Six strictly correlated electrons in a row of three Gaussian dots

On a continuous line, the density ρ is a sum of normalized peaks, with weights 2.5 for exp(−2x²), 1 for exp(−(x − 4)²) and 2.5 for exp(−(x − 6)²). Pairs at distance d repel with w = exp(−d/2). V is the least mean repulsion of any plan, a joint distribution of the six positions with density ρ.

Bounds on the repulsion are rounded outwards (lower ones down, upper ones up). Gaps come from the printed numbers.

Let N(x) be the mean number to the left of x. For falling, convex w, Seidl's plan is optimal (Colombo, De Pascale and Di Marino): draw t uniformly from (0, 1), and put the electrons where N(x) = t, t + 1, t + 2, t + 3, t + 4 and t + 5. It keeps the count in every interval as steady as whole numbers allow. Here the electrons' territories meet at x = −0.13, 0.42, 3.99, 5.43 and 6.18.

To bound its energy, cut t into K equal slices. Since w is convex, a pair's mean repulsion in a slice is at least w at its mean distance (Jensen), and at most the chord of w there, drawn across all distances that the positions' ranges allow (w at the least, if they are unbounded). For K = 5, with the chords from unrounded positions:
t | ranges of the positions | mean positions | repulsion ≥ | ≤
0 to 0.2 | −∞ to −0.70, −0.13 to −0.03, 0.42 to 0.59, 3.99 to 4.33, 5.43 to 5.60, 6.18 to 6.33 | −0.9292, −0.0756, 0.4995, 4.1582, 5.5141, 6.2545 | 4.109 | 4.329
0.2 to 0.4 | −0.70 to −0.50, −0.03 to 0.08, 0.59 to 0.88, 4.33 to 4.66, 5.60 to 5.75, 6.33 to 6.50 | −0.5915, 0.0251, 0.7117, 4.4955, 5.6758, 6.4134 | 4.246 | 4.270
0.4 to 0.6 | −0.50 to −0.35, 0.08 to 0.18, 0.88 to 3.09, 4.66 to 4.97, 5.75 to 5.90, 6.50 to 6.70 | −0.4223, 0.1269, 1.9181, 4.8242, 5.8242, 6.5973 | 3.987 | 4.218
0.6 to 0.8 | −0.35 to −0.23, 0.18 to 0.29, 3.09 to 3.63, 4.97 to 5.23, 5.90 to 6.04, 6.70 to 6.99 | −0.292, 0.234, 3.390, 5.105, 5.966, 6.837 | 4.050 | 4.085
0.8 to 1 | −0.23 to −0.13, 0.29 to 0.42, 3.63 to 3.99, 5.23 to 5.43, 6.04 to 6.18, 6.99 to ∞ | −0.180, 0.354, 3.814, 5.329, 6.108, 7.314 | 3.934 | 4.215

Averaging over the slices, with the last upper bound standing for V in gap/V:
K | V ≥ | V ≤ | gap/V | time
1 | 3.87 | 6.28 | 59% | 0.02 s
2 | 4.07 | 4.69 | 15% | 0.03 s
5 | 4.0652 | 4.2234 | 3.9% | 0.07 s
20 | 4.0883 | 4.1066 | 0.45% | 0.2 s
100 | 4.08939 | 4.09153 | 0.052% | 1 s
500 | 4.089523 | 4.089812 | 0.0071% | 5 s

The dual certificate is the Kantorovich potential u, whose slope at x is the leftward force from the other electrons when one is at x. With u(−∞) = 0, uncertified and from unrounded positions:
x | ρ | N(x) | the others | u′ | u
−1 | 0.27 | 0.057 | −0.1, 0.5, 4.1, 5.5, 6.2 | 0.63 | 1.29
−0.5 | 1.2 | 0.397 | 0.1, 0.9, 4.7, 5.7, 6.5 | 0.70 | 1.63
0 | 2.0 | 1.250 | −0.6, 0.6, 4.4, 5.6, 6.4 | 0.11 | 1.86
0.5 | 1.2 | 2.103 | −0.9, −0.1, 4.2, 5.5, 6.3 | −0.48 | 1.77
1 | 0.27 | 2.443 | −0.5, 0.1, 4.7, 5.8, 6.5 | −0.40 | 1.54
1.5 | 0.023 | 2.497 | −0.4, 0.1, 4.8, 5.8, 6.6 | −0.25 | 1.38
2 | 0.011 | 2.502 | −0.4, 0.1, 4.8, 5.8, 6.6 | −0.10 | 1.29
2.5 | 0.059 | 2.517 | −0.4, 0.1, 4.9, 5.8, 6.6 | 0.04 | 1.28
3 | 0.21 | 2.579 | −0.4, 0.2, 4.9, 5.9, 6.7 | 0.17 | 1.33
3.5 | 0.44 | 2.740 | −0.3, 0.3, 5.2, 6.0, 6.9 | 0.28 | 1.45
4 | 0.59 | 3.006 | −1.4, −0.1, 0.4, 5.4, 6.2 | 0.23 | 1.60
4.5 | 0.59 | 3.303 | −0.6, 0.0, 0.7, 5.7, 6.4 | 0.30 | 1.73
5 | 0.73 | 3.618 | −0.3, 0.2, 3.2, 5.9, 6.7 | 0.25 | 1.89
5.5 | 1.2 | 4.082 | −0.9, −0.1, 0.5, 4.1, 6.2 | 0.002 | 1.98
6 | 1.4 | 4.748 | −0.3, 0.3, 3.5, 5.2, 6.9 | −0.21 | 1.95
6.5 | 1.1 | 5.400 | −0.5, 0.1, 0.9, 4.7, 5.8 | −0.61 | 1.71
7 | 0.52 | 5.803 | −0.2, 0.3, 3.6, 5.2, 6.0 | −0.64 | 1.39
7.5 | 0.15 | 5.958 | −0.1, 0.4, 3.9, 5.4, 6.1 | −0.54 | 1.09

Moving the peaks, with their shapes fixed (K = 200):
centres | V ≥ | V ≤
0, 2, 3 | 6.2793 | 6.2804
0, 3, 4.5 | 4.90670 | 4.90761
0, 6, 9 | 3.26061 | 3.26158
0, 8, 12 | 2.89758 | 2.89856